Positive operators on three qubits: is AB + BA ≥ 0?

X, Y, Z are Pauli matrices, and a string is a product of them. Show that A and B are nonnegative, and decide whether AB + BA ≥ 0, as it would be for numbers.
  (a) A = 4 − 3Z₂ − Y₁Y₃; B = 6 − X₂ + 2X₃ + 2X₂X₃
  (b) A = 5 − 3Z₂ + 2Y₁Y₃; B = 8 − 3X₂ + X₃ − 3X₂X₃
  (c) A = 5 − Z₂ + 4Y₁Y₃; B = 6 + X₂ − 3X₃ + 2X₂X₃
  (d) A = 3 − Z₂ + 2Y₁Y₃; B = 8 − 2X₂ + 2X₃ + 4X₂X₃

Bounds are rounded outwards (lower ones down, upper ones up).

(a) A sum Σ aP of mutually anticommuting strings squares to Σ a², so it is at least −√(Σ a²). Splitting the terms into such groups,
  −3Z₂ − Y₁Y₃ ≥ −4 (term by term)
and A ≥ 0. Likewise
  −X₂ + 2X₃ + 2X₂X₃ ≥ −5 (term by term)
and B ≥ 1. If A and B commuted, that would settle it. But AB − BA = 6iY₂ − 12iY₂X₃ + 4iY₁Z₃ + 4iY₁X₂Z₃.

Anticommuting pairs drop out of the symmetric product: AB + BA = 48 − 12Z₂X₃ − 36Z₂ + 2Y₁X₂Y₃ − 12Y₁Y₃ − 8X₂ + 16X₃ + 16X₂X₃. The question is whether M = AB + BA = 48 + 2H is nonnegative, where H = −6Z₂X₃ − 18Z₂ + Y₁X₂Y₃ − 6Y₁Y₃ − 4X₂ + 8X₃ + 8X₂X₃.

Take the state (unnormalized, with Z = 1 on ↑):
  6|↑↑↑⟩ + |↑↓↑⟩ − |↑↓↓⟩ + 4|↓↑↑⟩ − 7|↓↑↓⟩ + 2|↓↓↑⟩ − 2|↓↓↓⟩ on sites 1, 2 and 3, with ⟨X₂⟩ = 56/111, ⟨Z₂⟩ = 91/111, ⟨X₃⟩ = −22/37, ⟨Y₁Y₃⟩ = 28/37, ⟨X₂X₃⟩ = −56/111, ⟨Z₂X₃⟩ = −46/111, ⟨Y₁X₂Y₃⟩ = 10/37
This gives ⟨H⟩ = −6·(−46/111) − 18·(91/111) + 10/37 − 6·(28/37) − 4·(56/111) + 8·(−22/37) + 8·(−56/111) = −1012/37 ≤ −27.3513. Then ⟨M⟩ = 48 + 2·(−1012/37) = −248/37 ≤ −6.7027, so the inequality is false. M's least eigenvalue (uncertified) is about −6.761.

(b) Grouping the terms,
  −3Z₂ + 2Y₁Y₃ ≥ −5 (term by term)
and A ≥ 0. Likewise
  −3X₂ + X₃ − 3X₂X₃ ≥ −7 (term by term)
and B ≥ 1. But AB − BA = 18iY₂ + 18iY₂X₃ − 4iY₁Z₃ + 12iY₁X₂Z₃.

Now AB + BA = 80 − 6Z₂X₃ − 48Z₂ − 12Y₁X₂Y₃ + 32Y₁Y₃ − 30X₂ + 10X₃ − 30X₂X₃. The question is whether M = AB + BA = 80 + 2H is nonnegative, where H = −3Z₂X₃ − 24Z₂ − 6Y₁X₂Y₃ + 16Y₁Y₃ − 15X₂ + 5X₃ − 15X₂X₃.

Take the state:
  |↑↑↑⟩ + 5|↑↑↓⟩ + |↑↓↑⟩ + |↑↓↓⟩ − 5|↓↑↑⟩ − |↓↓↑⟩ − |↓↓↓⟩ on sites 1, 2 and 3, with ⟨X₂⟩ = ⟨X₂X₃⟩ = 2/5, ⟨Z₂⟩ = 47/55, ⟨X₃⟩ = 14/55, ⟨Y₁Y₃⟩ = −10/11, ⟨Z₂X₃⟩ = 6/55, ⟨Y₁X₂Y₃⟩ = −18/55
This gives ⟨H⟩ = −3·(6/55) − 24·(47/55) − 6·(−18/55) + 16·(−10/11) − 15·(2/5) + 5·(14/55) − 15·(2/5) = −2428/55 ≤ −44.1454. Then ⟨M⟩ = 80 + 2·(−2428/55) = −456/55 ≤ −8.2909, so the inequality is false. M's least eigenvalue is about −8.530.

(c) Grouping the terms,
  −Z₂ + 4Y₁Y₃ ≥ −5 (term by term)
and A ≥ 0. Likewise
  X₂ − 3X₃ + 2X₂X₃ ≥ −6 (term by term)
and B ≥ 0. But AB − BA = −2iY₂ − 4iY₂X₃ + 24iY₁Z₃ − 16iY₁X₂Z₃.

Now AB + BA = 60 + 6Z₂X₃ − 12Z₂ + 8Y₁X₂Y₃ + 48Y₁Y₃ + 10X₂ − 30X₃ + 20X₂X₃. The question is whether M = AB + BA = 60 + 2H is nonnegative, where H = 3Z₂X₃ − 6Z₂ + 4Y₁X₂Y₃ + 24Y₁Y₃ + 5X₂ − 15X₃ + 10X₂X₃.

Take the state:
  4|↑↑↑⟩ + 5|↑↑↓⟩ − 3|↑↓↑⟩ − 3|↑↓↓⟩ − 3|↓↑↑⟩ + |↓↑↓⟩ + |↓↓↑⟩ on sites 1, 2 and 3, with ⟨X₂⟩ = −6/7, ⟨Z₂⟩ = 16/35, ⟨X₃⟩ = 26/35, ⟨Y₁Y₃⟩ = −22/35, ⟨X₂X₃⟩ = −26/35, ⟨Z₂X₃⟩ = 8/35, ⟨Y₁X₂Y₃⟩ = 17/35
This gives ⟨H⟩ = 3·(8/35) − 6·(16/35) + 4·(17/35) + 24·(−22/35) + 5·(−6/7) − 15·(26/35) + 10·(−26/35) = −1332/35 ≤ −38.0571. Then ⟨M⟩ = 60 + 2·(−1332/35) = −564/35 ≤ −16.1142, so the inequality is false. M's least eigenvalue is about −16.357.

(d) Grouping the terms,
  −Z₂ + 2Y₁Y₃ ≥ −3 (term by term)
and A ≥ 0. Likewise
  −2X₂ + 2X₃ + 4X₂X₃ ≥ −8 (term by term)
and B ≥ 0. But AB − BA = 4iY₂ − 8iY₂X₃ − 8iY₁Z₃ − 16iY₁X₂Z₃.

Now AB + BA = 48 − 4Z₂X₃ − 16Z₂ − 8Y₁X₂Y₃ + 32Y₁Y₃ − 12X₂ + 12X₃ + 24X₂X₃. The question is whether M = AB + BA = 48 + 4H is nonnegative, where H = −Z₂X₃ − 4Z₂ − 2Y₁X₂Y₃ + 8Y₁Y₃ − 3X₂ + 3X₃ + 6X₂X₃.

Take the state:
  |↑↑↑⟩ + |↑↑↓⟩ − 2|↓↑↑⟩ + 2|↓↑↓⟩ − |↓↓↑⟩ + |↓↓↓⟩ on sites 1, 2 and 3, with ⟨X₂⟩ = ⟨Z₂⟩ = 2/3, ⟨X₃⟩ = ⟨Y₁Y₃⟩ = ⟨X₂X₃⟩ = −2/3, ⟨Z₂X₃⟩ = ⟨Y₁X₂Y₃⟩ = −1/3
This gives ⟨H⟩ = 1/3 − 4·(2/3) − 2·(−1/3) + 8·(−2/3) − 3·(2/3) + 3·(−2/3) + 6·(−2/3) = −15. Then ⟨M⟩ = 48 + 4·(−15) = −12, so the inequality is false. M's least eigenvalue is about −12.137.